Weighted clusters for the spin-1/2 Heisenberg model on the Kekulé honeycomb lattice, J = (−1, 0.8)

Spins 1/2 sit on the infinite Kekulé honeycomb lattice. Its 2D cell has six sites (A1 to A6), and A6(0,−1) is A6 shifted by (0,−1) cells. Each cell's nine bonds form two symmetry classes:
class 1, J₁ = −1: A1–A2, A1–A4, A2–A3, A3–A6, A4–A5, A5–A6 (making hexagons)
class 2, J₂ = 0.8: A1–A6(0,−1), A2–A5(1,−1), A3–A4(1,0) (making dimers)
H = Σ J Sᵢ·Sⱼ counts each bond once, with ħ = 1. Bound the ground-state energy per site, e.

Bounds are rounded outwards (lower ones down, upper ones up), and a tiny safety margin can shift even round values. Unless stated otherwise, gaps and percentages come from the printed numbers.

Let c₁, c₂ be the means of ⟨S·S⟩ over each class. Then e = −c₁ + 0.4 c₂. Adding angular momenta shows −c₁ ≥ −1/4 on a bond and c₂ ≥ −3/4 on a bond. Multiplying by 1 and 0.4 and summing gives e ≥ −0.5500.

Any state bounds e from above. These repeat a unit along the given cell vectors, perhaps with commuting or disjoint gates on top, so that interval arithmetic can evaluate them on the infinite lattice.
optimized unit | repeated by | e ≤
18 unentangled spins | (1,1) (1,−2) | −0.3122
18 spins with 27 commuting gates exp(−iθSᶻSᶻ), one a bond, in local axes | (1,1) (1,−2) | −0.3453
one 16-site and one 2-site cluster | (1,1) (1,−2) | −0.3545
one 14-site and one 10-site cluster joined by six 4-site gates | (2,−2) (1,1) | −0.3611

For Anderson's cluster bound, spread one cell's total couplings, −6 for c₁ and 2.4 for c₂, over the matching terms in a cluster, to make an operator W. Averaged over its symmetry copies, ⟨W⟩ = 6e in the ground state, so e ≥ λ/6 for its lowest eigenvalue λ. The weights can be tuned, and other terms added with weights that cancel over equivalent places, since neither changes that average. These are six of 44 clusters tried with tuned weights, each the best trade-off of bound and simplicity in its size range, except V, picked as a weaker contrast:
I, A1 with its three neighbours: A1, A6(0,−1), A2, A4
II, a class-1 bond with its four neighbours and two further sites: A1, A2, A3, A4, A6(0,−1), A5(1,−1), A3(0,−1), A4(1,−1)
III, a class-2 bond with its four neighbours and five further sites: A1, A6(0,−1), A4, A2, A5(0,−1), A3(0,−1), A2(−1,0), A3(−1,0), A5(1,−1), A4(1,−1), A3
IV, A1 with its three neighbours and eight further sites: A1, A6(0,−1), A2, A4, A3(−1,0), A5(1,−1), A3(0,−1), A5(0,−1), A2(−1,0), A4(1,−1), A6(−1,0), A6(1,−1)
V, a class-1 hexagon with its six neighbours: A1, A2, A3, A6, A5, A4, A1(0,1), A3(−1,0), A4(1,0), A6(0,−1), A2(−1,1), A5(1,−1)
VI, a class-2 bond with its four neighbours and eight further sites: A1, A6(0,−1), A2, A4, A3(0,−1), A5(0,−1), A2(−1,0), A3(−1,0), A4(1,−1), A5(1,−1), A1(−1,0), A6(−1,0), A1(1,−1), A6(1,−1)

The table has certified lower bounds on e, with the number of free weights in brackets. The gap is from a row's best bound to the best trial state's energy, relative to that energy's magnitude, 0.3611.
cluster | sites | bonds by class | equal weights | tuned weights | added pair terms | added four-site terms | gap | seconds
I | 4 | 2+1 | −0.4553 | none free | none free | none free | 26% | <0.1
II | 8 | 5+3 | −0.4196 | −0.4079 (3) | −0.4029 (7) | −0.3994 (23) | 11% | 0.2
III | 11 | 7+5 | −0.4111 | −0.3978 (10) | −0.3906 (41) | not run | 8.2% | 8
IV | 12 | 8+5 | −0.4095 | −0.3962 (5) | −0.3937 (21) | not run | 9.0% | 1
V | 12 | 6+6 | −0.4329 | none free | none free | none free | 20% | 0.2
VI | 14 | 10+5 | −0.4085 | −0.3948 (3) | −0.3927 (11) | not run | 8.8% | 3
On III, tuned weights close 27% of the gap from −0.4111 and added pair terms 14%. The 11 sites of III beat the 12 of V by 0.0423.

Number the sites of VI from 1 to 14. Each row's terms share its weight evenly.
for | terms | equal weight | mean in a ground state of that W | tuned weight
c₁ | 1–3, 1–4, 2–5, 2–6 | −2.4 | 0.150 | −4.4
c₁ | 7–8, 9–10 | −1.2 | 0.160 | −1.1
c₁ | 7–11, 8–12, 9–13, 10–14 | −2.4 | 0.217 | −0.5
c₂ | 1–2 | 0.48 | −0.584 | 1.3
c₂ | 3–10, 4–8, 5–9, 6–7 | 1.92 | −0.572 | 1.1
Equal weights let c₁ be 0.150 on 1–3 but 0.217 on the equivalent 7–11. Tuning gives these two terms the weights −1.1 and −0.13, and both means become 0.170 in a mixture of the tuned W's lowest states. For total Sᶻ = 0, 1, 2, 3, 4, W's lowest levels are −2.3686, −2.3686, −2.3686, −2.3184, −2.1943, and no other sector goes below the least of them. With these rounded weights, interval Cholesky factorization proves W ≥ −2.3687, so e ≥ −0.3948.

That optimum still tells apart operators that the lattice makes equivalent. Added terms equalize the sets (a) and (b) in turn, each the best of up to four tried, using four of the eight further free weights.
set | added terms | mean just before its turn | weight
(a) | S·S on 1–5, 1–6, 2–3, 2–4 | −0.164 | 0.2
(a) | S·S on 1–8, 1–10, 2–7, 2–9 | −0.155 | 0.3
(a) | S·S on 3–9, 4–7, 5–10, 6–8 | −0.150 | −0.1
(a) | S·S on 3–14, 4–12, 5–13, 6–11 | −0.197 | −0.4
(b) | S·S on 1–7, 1–9, 2–8, 2–10 | 0.057 | 0.3
(b) | S·S on 3–5, 4–6 | 0.046 | −0.3
The five earlier weights are now −4.2, −0.7, −1.1, 1.5, 0.9. With this rounding, W ≥ −2.3568, so e ≥ −0.3928, a gain of 0.002. With unrounded weights, the two steps bring 86% and 14% of the gain. The table's −0.3927 comes from a separate certificate, with all eleven free weights tuned to seven decimals.

The best lower bound is the table's entry for III with added pair terms, whose certificate isn't printed. So −0.3906 ≤ e ≤ −0.3611, which is 0.0489 to 0.0784 below the unentangled state's −0.3122. Diagonalizing 18 sites with periods (1,1) (1,−2) gives an uncertified −0.3854.
uncertified mean | optimum of cluster III | best trial state | difference × coefficient in e
c₁ | 0.1702 | 0.1227 | 0.0475
c₂ | −0.5508 | −0.5962 | −0.0182
The last column adds up to 0.0293, which differs from cluster III's gap of 0.0295 owing to rounding.

Retuning cluster IV, without added terms, at other values of J₂ gives these bounds, beside its uncertified means:
J₂ | e ≥ | c₁ | c₂
0.2 | −0.2714 | 0.25 | −0.25
0.4 | −0.3019 | 0.23 | −0.36
0.6 | −0.3441 | 0.20 | −0.48
1 | −0.4552 | 0.15 | −0.62
1.2 | −0.5187 | 0.13 | −0.65
1.6 | −0.6533 | 0.10 | −0.69
Used as a trial state at another J₂, the original ground state has energy e + (0.5 c₂)(J₂ − 0.8), which can't be below that row's bound. Since e ≤ −0.3611, J₂ = 1.6 gives c₂ ≥ (−0.6533 + 0.3611)/0.4 ≥ −0.731 and J₂ = 0.2 gives c₂ ≤ (−0.2714 + 0.3611)/(−0.3) ≤ −0.299.